Rotational levels of ²⁰⁹Bi⁷⁹Br up to J = 80

For the ³Σ⁻ state of ²⁰⁹Bi⁷⁹Br, with electron spin ignored, let ρ = r/(2.612 Å) > 0 be the scaled bond length and z = 1 − 1/ρ. At rotational quantum number J, in cm⁻¹,

H_J = 0.04313(−d²/dρ² + J(J + 1)/ρ²) + V, V = 289500z² − 419000z³ − 298000z⁴ − 779000z⁵ + 29000000z⁶.

The constant B = 0.04313 belongs to the reduced mass 57.285 u. V was fitted to CCSD(T)/def2-TZVPP energies from 2.39 to 2.93 Å (rms error 0.8 cm⁻¹ about its unrounded minimum) and made to keep a single well outside that range; the rounded numbers define H_J.

Bound the lowest eigenvalue E(J) for J ≤ 80, and the rotational constant B₀ = 0.04313⟨1/ρ²⟩ of the J = 0 state. All claims are about this model, not about experiment.

Bounds, including the coefficients of linear ones, the range of B₀'s percentage change and any figure marked "at least", are rounded outwards (lower ones down, upper ones up). Gaps and percentages come from the printed numbers.

By Sturm's theorem V ≥ 230480(z − 0.00017)² − 0.04 for all z < 1. The right side is Kratzer's potential, 230480/ρ² − 460881.6/ρ + 230401.6. Its 1/ρ² term joins the centrifugal one, leaving a Coulomb problem at any J. With g = 230480/0.04313 = 5343844.19 and n = ½ + √(g + (J + ½)²),

E(J) ≥ 230480·0.99983²·(1 − g/n²) − 0.04.

At J = 0, n = 2312.175678 and E ≥ 99.6; at J = 80, n = 2313.576834 and E ≥ 378.4. The curve 230000z², also under V and with its own g = 5332715.05, gives a lower bound β on the next level when n is raised by 1.

Trial functions ρ^p exp(−bρ) have rational moments. For J = 0 take p = 2588.1 and b = 2586, so that (5176.2 − k)⟨zᵏ⁺¹⟩ = (4.2 − 2k)⟨zᵏ⟩ + k⟨zᵏ⁻¹⟩ and ⟨z⟩ = 0.000811, ⟨z²⟩ = 0.000193574, ⟨z³⟩ = 3.211×10⁻⁷, ⟨z⁴⟩ = 1.12×10⁻⁷, ⟨z⁵⟩ = 1.66×10⁻¹⁰ and ⟨z⁶⟩ = 1.08×10⁻¹⁰. The kinetic energy is 0.04313·2586²/5175.2 = 55.7326 and ⟨V⟩ = 56.0397 − 0.1345 − 0.0334 − 0.0001 + 0.0031. The sum ε, rounded up below, is an upper bound, and with the variance σ² Temple's lower bound is ε − σ²/(β − ε).

J | Kratzer's bound | p | b | ε | σ² | β | Temple's bound
0 | 99.6 | 2588.1 | 2586 | 111.608 | 7.65 | 298.5 | 111.566
20 | 117.7 | 2588.25 | 2586 | 129.696 | 7.65 | 316.5 | 129.654
40 | 170.2 | 2587.7 | 2585 | 182.223 | 7.65 | 369 | 182.181
60 | 257.1 | 2583.5 | 2580 | 269.153 | 7.73 | 455.9 | 269.111
80 | 378.4 | 2584.6 | 2580 | 390.423 | 7.66 | 577.1 | 390.381

At J = 80 the gap between the bounds, relative to the rotational energy 278.8, is 4.3% with Kratzer's curve (200 ms) and 0.015% with Temple's (80 ms, given β). Mixing in the powers ρ^(p−2) to ρ^(p+2) gives [390.410991, 390.411003], or 4.3×10⁻⁶% (4 ms, given β, p and b), and with ρ^(p−4) to ρ^(p+4) the gap is 3.6×10⁻⁷% (8 ms). Those nine functions give 111.595944 ≤ E(0) ≤ 111.595945, 129.683682 ≤ E(20) ≤ 129.683683, 182.211372 ≤ E(40) ≤ 182.211373, 269.141304 ≤ E(60) ≤ 269.141305 and 390.411001 ≤ E(80) ≤ 390.411002.

H_J is linear in λ = J(J + 1), so E is a minimum of linear functions and concave in λ. It lies above the chord from λ = 0 to 6480, and below the line given by the J = 0 trial function, whose ⟨1/ρ²⟩ is 5172²/(5176.2·5175.2). For all 81 values of J at once,

111.595 + 0.043027λ ≤ E(J) ≤ 111.608 + 0.0430684λ.

At J = 40 (λ = 1640) this reads 182.15928 ≤ E ≤ 182.240176. The chord loses 0.052 there, against 12 for Kratzer's curve.

B₀ is the slope at λ = 0, so it lies between the slopes of the chords on either side. The operator is just as well defined for the unphysical λ = ±¼. Thirteen functions give E ≥ 111.58517727618 at λ = −¼, E ≤ 111.59594446308 at 0 and E ≥ 111.60671164915 at ¼, so 0.0430687442 ≤ B₀ ≤ 0.0430687476. Zero-point motion thus changes the rotational constant of ²⁰⁹Bi⁷⁹Br by −0.1421% to −0.1420%. Dunham's first-order estimate, with ω = 2√(0.04313·289500) and a₁ = −419000/289500 − 2, is B + 3B²(1 + a₁)/ω = 0.043068888, too high by at least 1.4×10⁻⁷.

Concavity also makes the rigid rotor E(0) + B₀λ an upper bound. Its certified excess, beside the usual centrifugal estimate (0.04313²/289500)λ², is:

J | excess | estimate
20 | [0.0011335, 0.0011370] | 0.0011334671
40 | [0.0173114, 0.0173191] | 0.0172822
60 | [0.086242, 0.086258] | 0.086074
80 | [0.270404, 0.270429] | 0.269811

At J = 80 the estimate is too low by at least 0.00059.

Gaps and ratios use the printed bounds unless stated. Intermediate decimals and uncertified values are each rounded from full precision.